Random isotopes in a harmonic chain of linked squares: the zero-point energy

Atoms of mass 1 on the infinite chain of linked squares (rings ABAB, each joined to the next by a link between A sites) have one displacement x each. An A site (1/2 of all) has 2 ring bonds and 1 link bond, and a B site has 2 ring bonds. A bond costs ½K(x_i − x_j)², with K = 2 (ring) and 1 (link), and each site has a tether 4x². Independently, with probability 3/4, each A atom has its mass multiplied by 2.
Bound the quantum ground-state energy per atom, e, with ħ = 1.

Bounds and ranges, including those in percent, are rounded outwards (lower ends down, upper ends up). Gaps and other percentages come from the printed bounds.

Let ξ = 1 or 1/2 be the factor on an A atom's inverse mass, so that ξ_k = ⟨ξᵏ⟩ = 5/8, 7/16, 11/32, 19/64. With D the force-constant matrix in mass-weighted coordinates, e = ½ tr √D per atom. This is 1.754989 to 1.754990 if every ξ = 1, and 1.493162 to 1.493163 if every ξ = 1/2. It is jointly concave in the ξ's and, as a trace norm, jointly convex in their square roots. By Jensen's inequality, the uniform crystal with ξ = 5/8 gives e ≤ 1.56771, and that with ξ = 0.6089 ≤ ⟨√ξ⟩² gives e ≥ 1.55854. With Φ the force constants, D has the spectrum of D′ = √Φ M⁻¹ √Φ, which is linear in the ξ's. Raising one ξ lowers D′^(−1/2), and with it the slope of e in any other, so e is also concave in the probability. Two pure domains thus give e ≥ 1/4 × 1.754989 + 3/4 × 1.493162 ≥ 1.55861.

At most μ₀ = 1 mode per atom can have ω > 0. The moments μ_k = tr Dᵏ per atom are sums over closed walks on the atoms. Staying has the weight 13/m on A and 12/m on B, and stepping along a bond −K/m. Using one A atom j times brings a factor ξ_j:
μ₁ = 6 + (13/2)ξ₁ = 161/16
μ₂ = 72 + 8ξ₁ + (169/2)ξ₂ + ½ξ₁² = 14613/128
μ₃ = 864 + 144ξ₁ + 156ξ₂ + (2197/2)ξ₃ + (39/2)ξ₁ξ₂ = 359729/256
μ₄ = 10368 + 2304ξ₁ + 2560ξ₂ + 64ξ₁² + 2704ξ₃ + 16ξ₁ξ₂ + (28561/2)ξ₄ + 338ξ₁ξ₃ + (339/2)ξ₂² = 9334507/512

Now 2e sums ω over the modes, and μ_k sums ω²ᵏ. By Hölder's inequality, e ≤ ½√(μ₀μ₁) ≤ 1.5861 and e ≥ ½√(μ₁³/μ₂) ≥ 1.4937. Polynomials that are nonnegative for ω ≥ 0 and have no odd power beyond ω, summed over the modes, do better:
(ω − 3)⁴(ω² + 12ω + 45) = ω⁶ − 45ω⁴ + 1215ω² − 3888ω + 3645 ≥ 0, so 7776e ≤ 3645μ₀ + 1215μ₁ − 45μ₂ + μ₃, or e ≤ 1.5611.
ω(ω − 3)²(ω − 4)²(61ω³ + 854ω² + 4309ω + 8232) = 61ω⁸ − 3194ω⁶ + 64621ω⁴ − 762480ω² + 1185408ω ≥ 0, so 2370816e ≥ 762480μ₁ − 64621μ₂ + 3194μ₃ − 61μ₄, or e ≥ 1.5484.

Such polynomials with n double roots need the moments up to μ_2n, and the best roots are Gauss nodes. The moments are exact, from an expansion in the fluctuations of ξ with the listed number of terms.
n | μ_2n/μ_(2n−1) | terms | e ≥ | e ≤ | gap/upper bound | seconds from n − 1 to n
2 | 13.0 | 127 | 1.5533 | 1.5594 | 0.39% | 0.003
3 | 13.8 | 284 | 1.558367 | 1.558655 | 0.018% | 0.003
4 | 14.3 | 580 | 1.558600 | 1.558629 | 0.0019% | 0.005
5 | 14.8 | 1126 | 1.558624 | 1.558627 | 0.00019% | 0.006
In all, 1.558624 ≤ e ≤ 1.558627.

The random mixture lies 0.0002% to 0.0006% above two pure domains, so zero-point motion strictly favours demixing. At other probabilities, with n = 15:
probability | μ₁ | μ₂ | e ≥ | e ≤ | excess over domains
0.1 | 12.175 | 158.21375 | 1.728809 | 1.728810 | 0.00009% to 0.00022%
0.25 | 11.6875 | 148.04 | 1.689539 | 1.689540 | 0.0003% to 0.0005%
0.5 | 10.875 | 131.09375 | 1.624085 | 1.624086 | 0.0005% to 0.0007%
0.9 | 9.575 | 104.01375 | 1.519348 | 1.519349 | 0.0001% to 0.0003%